Closed-form bounds for a C₁₃H₁₃ radical with one hexagon in the Hubbard model

The molecule is C₁₃H₁₃, with the SMILES [CH2]C1=CC(=C)C=C(C=CC=C)C1=C. Its 13 carbons, numbered in that order, have one π orbital each, and the 13 bonds are 1–2–3–4–5, 6–7–8–9–10–11, 12–13, 2–12, 4–6 and 7–12. The Hamiltonian is H = −t Σ hᵢⱼ + U Σ nᵢ↑nᵢ↓, where hᵢⱼ = Σσ (c†ᵢσ cⱼσ + h.c.) hops along a bond. Here t = 1 and U = 3, so energies are in units of t.

We bracket E₀, the lowest energy of this finite lattice model with 13 π electrons, from the bond graph and its spectrum. Working figures are rounded, while bounds come from interval arithmetic.

Bounds are rounded outwards (lower ones down, upper ones up), and working figures to the nearest. Gaps and percentages come from the printed bounds, and a percentage after “at least” is rounded down.

The graph is bipartite, with the seven atoms 1, 3, 5, 6, 8, 10 and 12 on one sublattice and six on the other, so by Lieb's theorem the ground state has spin 1/2. Its adjacency matrix A has one zero eigenvalue, and the others are ±x, where y = x² solves y⁶ − 13y⁵ + 61y⁴ − 129y³ + 121y² − 40y + 3 = 0. So x = 2.3314, 1.7321, 1.5233, 1.3005, 0.6696 and 0.3234. Dropping the repulsion gives E₀ ≥ −2Σx ≥ −15.761.

At half filling the repulsion equals 1.5Σ(nᵢ − 1)². Give each atom all of its repulsion and half of each hop. Its d neighbours act as one orbital with hopping √d/2, so that star's lowest energy is 0.75 − √(0.5625 + d). With four of degree 1, five of degree 2 and four of degree 3, E₀ ≥ −4×0.5000 − 5×0.8508 − 4×1.1375 = −10.8040.

Langer and Mattis's bound splits H − 9.75 by spin, into two copies of Tσ + 0.75Σsᵢ(nᵢσ − ½), where Tσ is one spin's hopping and sᵢ = 2nᵢ,−σ − 1 = ±1 is conserved. With s the diagonal matrix of those signs, each is at least −½tr√(A² + 0.5625 − 0.75(As + sA)). Changing sign on one sublattice reverses only the last term, so by concavity it can be dropped:
E₀ ≥ 9.75 − tr√(A² + 0.5625) ≈ 9.75 − 2(2.4491 + 1.8875 + 1.6979 + 1.5013 + 1.0054 + 0.8168) − 0.75 = −9.7160, and the certified bound is E₀ ≥ −9.716.

For upper bounds, let the two spins fill the negative levels of −A with opposite staggered potentials ±Δ. At Δ = 1, with ω = √(x² + Δ²), each eigenvalue ±x contributes −x²/ω to the hopping energy and Δ/ω to the total staggered moment.

x | eigenvalues | ω | x²/ω | Δ/ω
2.3314 | 2 | 2.537 | 2.142 | 0.394
1.7321 | 2 | 2.000 | 1.500 | 0.500
1.5233 | 2 | 1.822 | 1.274 | 0.549
1.3005 | 2 | 1.641 | 1.031 | 0.609
0.6696 | 2 | 1.203 | 0.373 | 0.831
0.3234 | 2 | 1.051 | 0.100 | 0.951
0.0000 | 1 | 1.000 | 0.000 | 1.000

The hopping energy is −12.840, and the moment per atom is m = 0.6668. Each atom's double occupancy is (1 − mᵢ²)/4, and uneven moments only lower the total, so this spin-density wave's repulsion is at most 9.75(1 − m²) ≈ 5.415, and E₀ ≤ −7.424. A self-consistent unrestricted determinant reaches −7.538, with |n↑ − n↓| = 0.82 (5), 0.81 (1), 0.80 (13), 0.78 (11), 0.66 (3), 0.65 (6), 0.64 (8), 0.62 (9), 0.61 (10), 0.52 (12), 0.51 (7), 0.50 (2) and 0.49 (4) on the atoms in brackets.

A product of singlets puts the six-electron ground state on the hexagon {2, 3, 4, 6, 7, 12} (at most −4.4333) and the two-electron one on 8–9 and 10–11 (1.5 − √6.25 = −1.0000 each), and leaves one electron on each of atoms 1, 5 and 13. The other five bonds average to zero, so E₀ ≤ −6.433.

With the unrestricted determinant, −9.716 ≤ E₀ ≤ −7.538, a gap of 29% of that state's binding energy from separate atoms. A matrix-product state of bond dimension 200 reaches −8.679, so at least 52% of that gap is on the upper side. Redoing the closed-form constructions at other U gives:

U | E₀ ≥ | ≤ spin-density wave | ≤ product of singlets | gap to the best of these
0.5 | −14.369 | −14.145 | −10.806 | 1.6%
1 | −13.173 | −12.550 | −9.724 | 5.0%
2 | −11.230 | −9.608 | −7.881 | 17%
4 | −8.508 | −5.927 | −5.325 | 44%
8 | −5.505 | −3.170 | −2.992 | 74%
16 | −3.088 | −1.614 | −1.552 | 91%